Closed-walk bounds for the Γ-matrix Kitaev model on the kagome lattice with centred hexagons, K = (3, 2)

Eight-level systems, each with seven anticommuting Hermitian matrices Γ that square to 1, sit on the infinite kagome lattice with centred hexagons. Its 2D cell has four sites (A1 to A3, B), and A2(0,1) is A2 shifted by (0,1) cells. Each cell's twelve bonds form two symmetry classes:
class 1, K₁ = 3: A1–A2, A1–A2(0,1), A1–A3, A1–A3(−1,1), A2–A3, A2–A3(−1,0) (making a connected net)
class 2, K₂ = 2: A1–B, A1–B(−1,0), A2–B(−1,0), A2–B(0,−1), A3–B, A3–B(0,−1) (spokes, making a connected net)
A site uses a different Γ for each of its bonds in H = Σ K ΓᵢΓⱼ. Bound the ground-state energy per site, e, without assuming a flux sector.

Bounds are rounded outwards (lower ones down, upper ones up), and any percentage after “over” down. Gaps come from the printed bounds.

Kitaev's mapping turns H into free Majorana fermions with conserved bond signs uᵢⱼ = −uⱼᵢ = ±1. For the best signs, e = −⟨|ε|⟩/2, averaged over the eigenvalues ε of Mᵢⱼ = iKuᵢⱼ. Row sums show |ε| ≤ 16. The moments μₙ = ⟨εⁿ⟩ count closed walks, and odd loops cancel against their reverses. Let w₁, w₂ be the mean product of iu around these loops, from −1 (π flux) to 1:
w₁: A1–A3–B–A2(0,1), six squares a cell
w₂: A1–A2–A3–B, six squares a cell
With ΣK² = 44 at A1 and 24 at B,
  μ₂ = 39
  μ₄ = 2901 + 432w₁ + 432w₂
  μ₆ = 256851 + 81648w₁ + 78408w₂ + 43395v
where −1 ≤ v ≤ 1 averages the 60 further loops a cell that 6 steps can trace.

Cauchy–Schwarz gives e ≥ −√μ₂/2 ≥ −3.1225. An even polynomial that touches t = |ε| from above at 5 and 9 uses more:
  488025 + 35671t² − 257t⁴ + t⁶ − 246960t = (t − 5)²(t − 9)²(241 + 28t + t²) ≥ 0.
Averaging gives 246960⟨|ε|⟩ ≤ 1390488 − 29376w₁ − 32616w₂ + 43395v, which is at most 1495875, at w₁ = −1, w₂ = −1 and v = 1. So e ≥ −99725/32928 > −3.0286.

For a trial sector, take u = 1 along each bond as listed, but −1 on A1–A2, A1–A3(−1,1), A2–B(−1,0) and A3–B, repeated in every cell. Then w₁ = −1 and w₂ = −1, and this sector has μ₄ = 2037 and μ₆ = 133224. Hölder's inequality gives e ≤ −√(μ₂³/μ₄)/2 ≤ −2.6981, and polynomials under |ε| of degree 8 and 60 give −2.9456 and −3.0025. An uncertified band sum is −3.0025.

Any even polynomial above |ε| on [0, 16] bounds e from below once every loop is given its worst flux. A linear program picks one of each degree, and Sturm's theorem checks it. An entry keeps the bound of an earlier polynomial, of the same or a lower degree, where that is higher. The last two columns describe the uncertified optimum, and like the gap they use the loop relations.
degree | loop types | e ≥ | with loop relations | relative gap to −3.0025 | touches at t | w₁, w₂
2 | 0 | −3.1225 | −3.1225 | 4.0% | 6.2 | –
4 | 2 | −3.0798 | −3.0798 | 2.6% | 6.1, 16.0 | −1, −1
6 | 11 | −3.0267 | −3.0144 | 0.40% | 5.1, 8.9 | −1, −1
8 | 77 | −3.0267 | −3.0116 | 0.30% | 5.0, 8.7, 16.0 | −1, −1
The 1133 loop relations at degree 8 are among the linear inequalities that follow when two loops' signs fix that of a third.

The best lower bound is the table's entry for degree 8 with loop relations, from a separate polynomial that isn't printed. So −3.0116 ≤ e ≤ −3.0025. At degree 8 with the loop relations, w₁ ≥ −0.91 would force e ≥ −3.0023, so over 95% of those squares have π flux; and w₂ ≥ −0.92 would force e ≥ −3.0017, so over 96% of those squares have π flux.